A Landau-level droplet of eight spin-polarized fermions at L = 51 with Coulomb repulsion: bounds from smaller clusters

Eight spin-polarized fermions in the plane are restricted to one Landau level, with orbitals of angular momentum 0, 1, 2, … and total angular momentum L = 51, which leaves 764 states. A pair of relative angular momentum m (odd) has the energy V_m = (2m − 1)!!/(2m)!!, which is 1/r in the lowest level, scaled. Bound the least interaction energy E.

Bounds are rounded outwards (lower ones down, upper ones up), the certificate's constant down, and the first term of each S(x) up. Gaps come from the printed numbers.

The energy is Σ V_m n_m, where n_m ≥ 0 is the mean number of pairs with that m, so conditions on the n_m bound it from below. The m of the 28 pairs sum to 8/2 times the part of L that isn't in the centre of mass, so Σ m n_m ≤ 8·51/2 = 204, a mean m ≤ 51/7. The optimum, on the convex hull of V_m, is n₇ = 24 and n₉ = 4, with V₇ = 429/2048 and V₉ ≈ 0.1855, so E ≥ 24·(429/2048) + 4·0.1855 → 5.76.

The guiding-centre structure factor at wave number √x is a mean square. Averaged over directions, that says S(x) = 4 exp(x/2) + Σ n_m L_m(x) ≥ 0, with Laguerre's L_m. With the first term rounded up, that optimum has S(0.5) ≈ 5.14 + 24·(−0.518) + 4·(−0.453) ≈ −9.1. Imposing it at 19 points up to x = 5 gives 6.78, at n₃ ≈ 14.58, n₉ ≈ 7.64, n₁₅ ≈ 3.35 and n₁₇ ≈ 2.42 (rounded afterwards). The rounded certificate is V_m ≥ 0.4153 − 0.0174 m + 0.201 L_m(0.5) + 0.0311 L_m(1.5) for m = 1, 3, …, 51, so E ≥ 28·0.4153 − 0.0174·204 − 0.201·5.14 − 0.0311·8.47 ≥ 6.78.

Clusters give another bound. Let e_k(M) be the least energy of k particles with angular momentum M. Any k of the eight have the same energy per pair as the whole, and a mean internal M ≤ 51(k − 1)/7, so the lower convex hull of e_k over all M ≤ 51 bounds that energy. Only M near the mean are listed, but the hull also takes in the others, bounded by diagonalization or by the hull for k − 1.
k = 3, mean M ≤ 102/7: for M = 10 to 19, e₃ ≥ 0.8085, 0.7785, 0.6986, 0.6986, 0.6823, 0.6234, 0.6234, 0.6117, 0.5682, 0.5682. The hull rests on M = 12 and 15, so E ≥ (28/3)·[(1/7)·0.6986 + (6/7)·0.6234] ≥ 5.91.
k = 4, mean M ≤ 153/7: for M = 17 to 26, e₄ ≥ 1.6131, 1.4733, 1.4733, 1.4423, 1.4038, 1.3289, 1.3289, 1.305, 1.2838, 1.219. The hull rests on M = 18 and 22, so E ≥ (28/6)·[(1/28)·1.4733 + (27/28)·1.3289] ≥ 6.22.
k = 5, mean M ≤ 204/7: for M = 25 to 34, e₅ ≥ 2.5357, 2.5227, 2.4924, 2.4533, 2.4124, 2.2875, 2.2875, 2.2562, 2.2183, 2.17. The hull rests on M = 25 and 30, so E ≥ (28/10)·[(6/35)·2.5357 + (29/35)·2.2875] ≥ 6.52.

From above, the best single configuration, in the orbitals 2, 4, 5, 6, 7, 8, 9, 10, has n₁, n₃, …, n₁₅ ≈ 5.67, 3.67, 3.33, 3.38, 3.67, 2.89, 2.49, 1.65 and, from all its unrounded n_m, E ≤ 7.47. Diagonalization gives 3.49, 6.50, 4.68, 3.29, 2.45, 1.83, 1.59, 1.54 and E ≤ 7.20.
bound | largest matrix | E ≥ | gap/7.20 | time
pairs | 1 | 5.76 | 20% | –
pairs and S(x) | 1 | 6.78 | 5.8% | 30 ms
k = 3 | 30 | 5.91 | 18% | 20 ms
k = 4 | 169 | 6.22 | 14% | 60 ms
k = 5 | 1014 | 6.52 | 9.4% | 2 s

For L = 48 to 53, the best of these methods, rerun at each L (reaching k = 5, 5, 5, 5, 5 and 4, with clusters capped at 1,600 states), put E in [7.00, 7.41], [6.93, 7.29], [6.85, 7.29], [6.78, 7.20], [6.71, 7.07], [6.64, 7.07].